The saturation field of the Hubbard model on the zigzag ladder

Spin-½ electrons move on an infinite one-dimensional lattice. The bonds are of two types:
  α (first neighbours): j–(j+1), with t = 1
  β (second neighbours): j–(j+2), with t = −1
Each site has four bonds.

  H = −Σ_bonds t T_ij + Σ_sites U d_i,

with T_ij = Σ_σ (c†_iσ c_jσ + h.c.), n_i = n_i↑ + n_i↓ and d_i = n_i↑ n_i↓. Here U = 4. There is n = 1 electron per site. A field adds −ω times the total Sᶻ. What is the least ω = ω_c at which the state with all spins up is a ground state?

Bounds are rounded outwards (lower ones down, upper ones up), and Lanczos's values of Δ up. Percentages come from the printed bounds.

A lower bound on ω_c. The polarized state cannot hop, and is an eigenstate of H with energy 0 per site. If one flipped spin changes H by Δ, a dilute gas of them wins for ω < −Δ. Apply S⁻_i, summed over the cells R with phase exp(ikR) at k = π. Lanczos's recursion from this state has the diagonal elements 0, 4, 4, 4, 4 and squared couplings 8, 4, 4, 4. Two vectors give Δ = 2 − √(4 + 8) ≤ −1.4641, and further ones −1.6272, −1.6519 and −1.6560.
A larger basis has every configuration, up to translation, that H reaches in a few steps from a flip within one site. With 49 of them, the lowest Δ is about 0.000 at k = 0, −0.632 at π/6, −1.951 at π/3, −2.875 at π/2, −3.000 at 7π/12, −2.890 at 2π/3, −2.181 at 5π/6 and −1.657 at π. At k = 7π/12, the best of 13 values scanned, the proved bounds are:
steps | configurations | ω_c is at least
1 | 5 | 2.3791
2 | 9 | 2.8490
3 | 13 | 2.9581
4 | 17 | 2.9877
6 | 25 | 2.9990
9 | 37 | 3.0001
12 | 49 | 3.0002
The flip can also fall apart. A hole at k = π changes H by at most −4.0000, and a distant down electron at k = 5π/12 by at most 1.7504, so ω_c ≥ 2.2496, which is no better.

An upper bound. Spread the terms of one cell of H − ωSᶻ − μ Σ n_i over equivalent places in a cluster operator h, or in several (I, II, …). The whole is then a positive sum of symmetric copies of these, so if all spins up is lowest in each, it is an exact ground state. The table has the least ω for which this was proved, with each type of term's total shared equally and with the shares optimized. In equal sharing, each of several clusters counts once for every symmetric copy that it has per cell.
row | sites | bonds | equal weights | optimized | excess over 3.0002 | seconds
(a) | 0 1; 0 2 | 1α; 1β | 6.247 | 6.247 | 108% | <0.1
(b) | 0 1 2 | 2α 1β | 5.059 | 4.033 | 34% | 0.1
(c) | 0 1 2 3 | 3α 2β | 4.220 | 3.777 | 26% | <0.1
(d) | 0 1 2 3 4 | 4α 3β | 4.017 | 3.542 | 18% | 0.2
(e) | 0 1 2 3 4 5 | 5α 4β | 4.013 | 3.404 | 13% | 0.5
(f) | 0 1 2 3 4 5 6 | 6α 5β | 3.850 | 3.302 | 10% | 2

Row (a), with sites numbered from 1 as listed, has bonds α 12 in I and β 12 in II. At ω = 6.25 and μ = 0.881, take
  h on I = −T_12 + 2(d_1 + d_2)/2 − 0.44(n_1 + n_2)/2 − 3.125(Sᶻ_1 + Sᶻ_2)/2.
  h on II = T_12 + 2(d_1 + d_2)/2 − 0.441(n_1 + n_2)/2 − 3.125(Sᶻ_1 + Sᶻ_2)/2.
All spins up has −2.0025 and −2.0035. With Sᶻ lower by ½, 1, 3/2, … the lowest levels exceed that by about 0.001, 0.001, 1.56, 3.13 on I; 0.002, 0.001, 1.56, 3.13 on II. So ω_c ≤ 6.25. The table's 6.247 has a separate certificate, not shown, with less rounded coefficients.

Row (b) has bonds α 12 23, β 13. At ω = 4.04 and μ = 2.32, take
  h = −(T_12 + T_23)/2 + T_13 + 3.967(d_1 + d_3)/2 + 0.033 d_2 − 2.118(n_1 + n_3)/2 − 0.202 n_2 − 3.211(Sᶻ_1 + Sᶻ_3)/2 − 0.829 Sᶻ_2.
All spins up has −4.34. The levels exceed that by about 0.02, 0.002, 0.02, 0.95, 2.81, 4.04. So ω_c ≤ 4.04. The table's 4.033 has a separate certificate.

Row (d) has bonds α 12 23 34 45, β 13 24 35. At ω = 3.55 and μ = 2.334, take
  h = −0.353(T_12 + T_45)/2 − 0.647(T_23 + T_34)/2 + 0.747(T_13 + T_35)/2 + 0.253 T_24 + 0.853(d_1 + d_5)/2 + 1.325(d_2 + d_4)/2 + 1.822 d_3 − 0.39(n_1 + n_5)/2 − 0.861(n_2 + n_4)/2 − 1.083 n_3 − 1.066(Sᶻ_1 + Sᶻ_5)/2 − 1.246(Sᶻ_2 + Sᶻ_4)/2 − 1.238 Sᶻ_3.
All spins up has −4.109. The levels exceed that by about 0.01, 0.001, 0.07, 0.26, 0.59, 0.88, 1.18, 1.66, 2.85, 3.55. So ω_c ≤ 3.55. The table's 3.542 has a separate certificate.

Row (e) has bonds α 12 23 34 45 56, β 13 24 35 46. At ω = 3.41 and μ = 2.458, take
  h = −0.182(T_12 + T_56)/2 − 0.497(T_23 + T_45)/2 − 0.321 T_34 + 0.381(T_13 + T_46)/2 + 0.619(T_24 + T_35)/2 + 0.298(d_1 + d_6)/2 + 1.205(d_2 + d_5)/2 + 2.497(d_3 + d_4)/2 − 0.103(n_1 + n_6)/2 − 0.762(n_2 + n_5)/2 − 1.593(n_3 + n_4)/2 − 0.518(Sᶻ_1 + Sᶻ_6)/2 − 1.104(Sᶻ_2 + Sᶻ_5)/2 − 1.788(Sᶻ_3 + Sᶻ_4)/2.
All spins up has −4.163. The levels exceed that by about 0.005, 0.0009, 0.04, 0.11, 0.22, 0.39, 0.75, 0.91, 1.30, 1.91, 2.84, 3.41. So ω_c ≤ 3.41. The table's 3.404 has a separate certificate.

Row (f) is best, and equal weights reach only 3.85. Result: 3.0002 ≤ ω_c ≤ 3.302. So no larger complex can lie more than 0.3018 per flip below the best of the trial states. The upper bound comes from row (f), by a separate certificate that is not shown.